Single positivity conditions for spinless fermions on a graph of six sites and eight bonds

The c are fermion operators, and n = c†c. There are N particles. Enclose the lowest eigenvalue E₀ of
  (a) H = 6n₁n₂ + 6n₁n₃ + 6n₂n₃ + 2n₂n₄ + 2n₃n₅ + 6n₄n₅ + 6n₄n₆ + 6n₅n₆ − (c†₁c₂ + c†₁c₃ + c†₂c₃ − c†₂c₄ − c†₃c₅ + c†₄c₅ + c†₄c₆ + c†₅c₆ + h.c.); N = 3
  (b) H = 4n₁n₂ + 4n₁n₃ + 3n₂n₃ + 4n₂n₄ + 4n₃n₅ + 3n₄n₅ + 4n₄n₆ + 4n₅n₆ − (c†₁c₂ + c†₁c₃ − c†₂c₃ + c†₂c₄ + c†₃c₅ − c†₄c₅ + c†₄c₆ + c†₅c₆ + h.c.); N = 3

Bounds are rounded outwards (lower ones down, upper ones up). Percentages come from the rounded numbers as printed.

(a) H is unchanged by complex conjugation and the site permutations (2 3)(4 5) and (1 6)(2 4)(3 5). Average the ground state over the group that these generate, and write ≃ between operators that then have equal means. Then H ≃ −8c†₁c₂ − 4c†₂c₃ + 4c†₂c₄ + 24n₁n₂ + 12n₂n₃ + 4n₂n₄. The aim is to write this as a constant plus positive multiples of operators P with ⟨P⟩ ≥ 0. Below, |A|² is A†A. The standard conditions D, Q and G are A†A for A made of cc, c†c† and c†c, while T1 and T2 are A†A + AA† for ccc and c†cc.

With inequalities on single sites and bonds, the operators are
  P₁ = n₁n₂ (D)
  P₂ = (1 − n₁)(1 − n₂) = 1 − n₁ − n₂ + n₁n₂ (Q)
  P₃ = |n₁(1 − n₂) − c†₁c₂|² = n₁ + n₂ − 2n₁n₂ − (c†₁c₂ + h.c.) ≃ n₁ + n₂ − 2c†₁c₂ − 2n₁n₂
  P₄ = n₂n₃ (D)
  P₅ = (1 − n₂)(1 − n₃) = 1 − n₂ − n₃ + n₂n₃ ≃ 1 − 2n₂ + n₂n₃ (Q)
  P₆ = |n₂(1 − n₃) − c†₂c₃|² = n₂ + n₃ − 2n₂n₃ − (c†₂c₃ + h.c.) ≃ 2n₂ − 2c†₂c₃ − 2n₂n₃
  P₇ = n₂n₄ (D)
  P₈ = |n₂(1 − n₄) + c†₂c₄|² = n₂ + n₄ − 2n₂n₄ + (c†₂c₄ + h.c.) ≃ 2n₂ + 2c†₂c₄ − 2n₂n₄
Then H ≃ 28P₁ + 4P₂ + 4P₃ + 12P₄ + 4P₅ + 2P₆ + 8P₇ + 2P₈ − 8, so E₀ ≥ −8.

Allowing triangles too, the new operators are
  P₉ = Σn − 3 ≃ −3 + 2n₁ + 4n₂ (mean 0)
  P₁₀ = (1 − n₂)(1 − n₄) = 1 − n₂ − n₄ + n₂n₄ ≃ 1 − 2n₂ + n₂n₄ (Q)
  P₁₁ = |c†₁ + c†₂ + c†₃|² = 3 − n₁ − n₂ − n₃ − (c†₁c₂ + c†₁c₃ + c†₂c₃ + h.c.) ≃ 3 − n₁ − 2n₂ − 4c†₁c₂ − 2c†₂c₃
  P₁₂ = n₁n₂n₃ + (1 − n₁)(1 − n₂)(1 − n₃) = 1 − n₁ − n₂ − n₃ + n₁n₂ + n₁n₃ + n₂n₃ ≃ 1 − n₁ − 2n₂ + 2n₁n₂ + n₂n₃ (T1)
Then H ≃ 6P₇ + 2P₈ + 7P₉ + 2P₁₀ + 2P₁₁ + 12P₁₂ + 1, so E₀ ≥ 1.

For an upper bound, fill the orthogonal orbitals (−1, −1, −1, 1, 1, 1), (2, 1, 2, 2, 0, 3) and (2, 2, −2, −1, 3, 0). Then γᵢⱼ = ⟨c†ᵢcⱼ⟩ is the sum of vᵢvⱼ/|v|² over the orbitals v, so γ₁₁ = γ₃₃ = 35/66, γ₂₂ = γ₄₄ = 13/33, γ₅₅ = γ₆₆ = 19/33, γ₁₂ = γ₄₆ = 29/66, γ₁₃ = γ₅₆ = 1/6, γ₂₃ = 5/66, γ₂₄ = −1/6, γ₃₅ = −29/66, γ₄₅ = 1/33. By Wick's theorem, ⟨nᵢnⱼ⟩ = γᵢᵢγⱼⱼ − γᵢⱼ², so ⟨n₁n₂⟩ = 23/1452, ⟨n₁n₃⟩ = 92/363, ⟨n₂n₃⟩ = 295/1452, ⟨n₂n₄⟩ = 185/1452, ⟨n₃n₅⟩ = 163/1452, ⟨n₄n₅⟩ = 82/363, ⟨n₄n₆⟩ = 49/1452, ⟨n₅n₆⟩ = 147/484. This gives −4·(29/66) − 4·(1/6) − 2·(5/66) + 2·(−1/6) + 2·(−29/66) − 2·(1/33) = −127/33 from the hopping and 6·(23/1452) + 6·(92/363) + 6·(295/1452) + 2·(185/1452) + 2·(163/1452) + 6·(82/363) + 6·(49/1452) + 6·(147/484) = 810/121 from the interaction. So ⟨H⟩ = 1033/363 ≤ 2.8458.

Hence 1 ≤ E₀ ≤ 2.8458, a gap of 48% of the energy that the trial state gains by hopping (3.848). Numerically (uncertified) E₀ ≈ 2.5894, so the lower bound has 86% of the slack.

(b) Average as before. Then H ≃ −8c†₁c₂ + 4c†₂c₃ − 4c†₂c₄ + 16n₁n₂ + 6n₂n₃ + 8n₂n₄.

With inequalities on single sites and bonds, the operators are
  P₁ = n₁n₂ (D)
  P₂ = (1 − n₁)(1 − n₂) = 1 − n₁ − n₂ + n₁n₂ (Q)
  P₃ = |n₁(1 − n₂) − c†₁c₂|² = n₁ + n₂ − 2n₁n₂ − (c†₁c₂ + h.c.) ≃ n₁ + n₂ − 2c†₁c₂ − 2n₁n₂
  P₄ = n₂n₃ (D)
  P₅ = (1 − n₂)(1 − n₃) = 1 − n₂ − n₃ + n₂n₃ ≃ 1 − 2n₂ + n₂n₃ (Q)
  P₆ = |n₂(1 − n₃) + c†₂c₃|² = n₂ + n₃ − 2n₂n₃ + (c†₂c₃ + h.c.) ≃ 2n₂ + 2c†₂c₃ − 2n₂n₃
  P₇ = n₂n₄ (D)
  P₈ = |n₂(1 − n₄) − c†₂c₄|² = n₂ + n₄ − 2n₂n₄ − (c†₂c₄ + h.c.) ≃ 2n₂ − 2c†₂c₄ − 2n₂n₄
Then H ≃ 20P₁ + 4P₂ + 4P₃ + 6P₄ + 4P₅ + 2P₆ + 12P₇ + 2P₈ − 8, so E₀ ≥ −8.

Allowing triangles too, the new operators are
  P₉ = Σn − 3 ≃ −3 + 2n₁ + 4n₂ (mean 0)
  P₁₀ = (1 − n₂)(1 − n₄) = 1 − n₂ − n₄ + n₂n₄ ≃ 1 − 2n₂ + n₂n₄ (Q)
  P₁₁ = |c₁ − c₂ − c₃|² = n₁ + n₂ + n₃ − (c†₁c₂ + c†₁c₃ − c†₂c₃ + h.c.) ≃ n₁ + 2n₂ − 4c†₁c₂ + 2c†₂c₃
  P₁₂ = n₁n₂n₃ + (1 − n₁)(1 − n₂)(1 − n₃) = 1 − n₁ − n₂ − n₃ + n₁n₂ + n₁n₃ + n₂n₃ ≃ 1 − n₁ − 2n₂ + 2n₁n₂ + n₂n₃ (T1)
Then H ≃ 4P₁ + 10P₇ + 2P₈ + 2P₉ + 2P₁₀ + 2P₁₁ + 6P₁₂ − 2, so E₀ ≥ −2.

Allowing sums of pairs on triangles too, the new operators are
  P₁₃ = |c₂c₁ − c₃c₁ + c₃c₂|² = n₁n₂ + n₁n₃ + n₂n₃ − (n₁c†₂c₃ + n₂c†₁c₃ + n₃c†₁c₂ + h.c.) ≃ 2n₁n₂ + n₂n₃ − 2n₁c†₂c₃ − 4n₂c†₁c₃ (D)
  P₁₄ = |c†₁c†₂ − c†₁c†₃ − c†₂c†₃|² = 3 − 2n₁ − 2n₂ − 2n₃ + n₁n₂ + n₁n₃ + n₂n₃ − (c†₁c₂ + c†₁c₃ − c†₂c₃ + n₁c†₂c₃ − n₂c†₁c₃ − n₃c†₁c₂ + h.c.) ≃ 3 − 2n₁ − 4n₂ − 4c†₁c₂ + 2c†₂c₃ + 2n₁n₂ + n₂n₃ − 2n₁c†₂c₃ + 4n₂c†₁c₃ (Q)
  P₁₅ = |c₂c₁ + 2c₃c₁ − c₃c₂|² = n₁n₂ + 4n₁n₃ + n₂n₃ + (2n₁c†₂c₃ + n₂c†₁c₃ − 2n₃c†₁c₂ + h.c.) ≃ 5n₁n₂ + n₂n₃ + 4n₁c†₂c₃ − 2n₂c†₁c₃ (D)
  P₁₆ = |c₂c₁ − 2c₃c₁ + 2c₃c₂|² = n₁n₂ + 4n₁n₃ + 4n₂n₃ − (2n₁c†₂c₃ + 2n₂c†₁c₃ + 4n₃c†₁c₂ + h.c.) ≃ 5n₁n₂ + 4n₂n₃ − 4n₁c†₂c₃ − 12n₂c†₁c₃ (D)
Then 21H ≃ 210P₇ + 42P₈ + 53P₉ + 42P₁₀ + 22P₁₂ + 14P₁₃ + 42P₁₄ + 32P₁₅ + 4P₁₆ − 31, so E₀ ≥ −31/21 ≥ −1.4762.

For an upper bound, fill the orthogonal orbitals (−2, 1, −2, 2, −1, 2), (2, 1, 1, 1, 1, 2) and (2, 2, −1, 1, −2, −2). Then γ₁₁ = γ₆₆ = 7/9, γ₂₂ = γ₃₃ = γ₄₄ = γ₅₅ = 13/36, γ₁₂ = γ₁₃ = γ₄₆ = γ₅₆ = 5/18, γ₂₃ = γ₄₅ = −5/36, γ₂₄ = γ₃₅ = 11/36. By Wick's theorem, ⟨n₁n₂⟩ = ⟨n₁n₃⟩ = ⟨n₄n₆⟩ = ⟨n₅n₆⟩ = 11/54, ⟨n₂n₃⟩ = ⟨n₄n₅⟩ = 1/9, ⟨n₂n₄⟩ = ⟨n₃n₅⟩ = 1/27. This gives −8·(5/18) + 4·(−5/36) − 4·(11/36) = −4 from the hopping and 16·(11/54) + 6·(1/9) + 8·(1/27) = 38/9 from the interaction. So ⟨H⟩ = 2/9 ≤ 0.2223.

Hence −1.4762 ≤ E₀ ≤ 0.2223, a gap of 42% of the energy that the trial state gains by hopping (4). Numerically E₀ ≈ −0.0817, so the lower bound has 82% of the slack.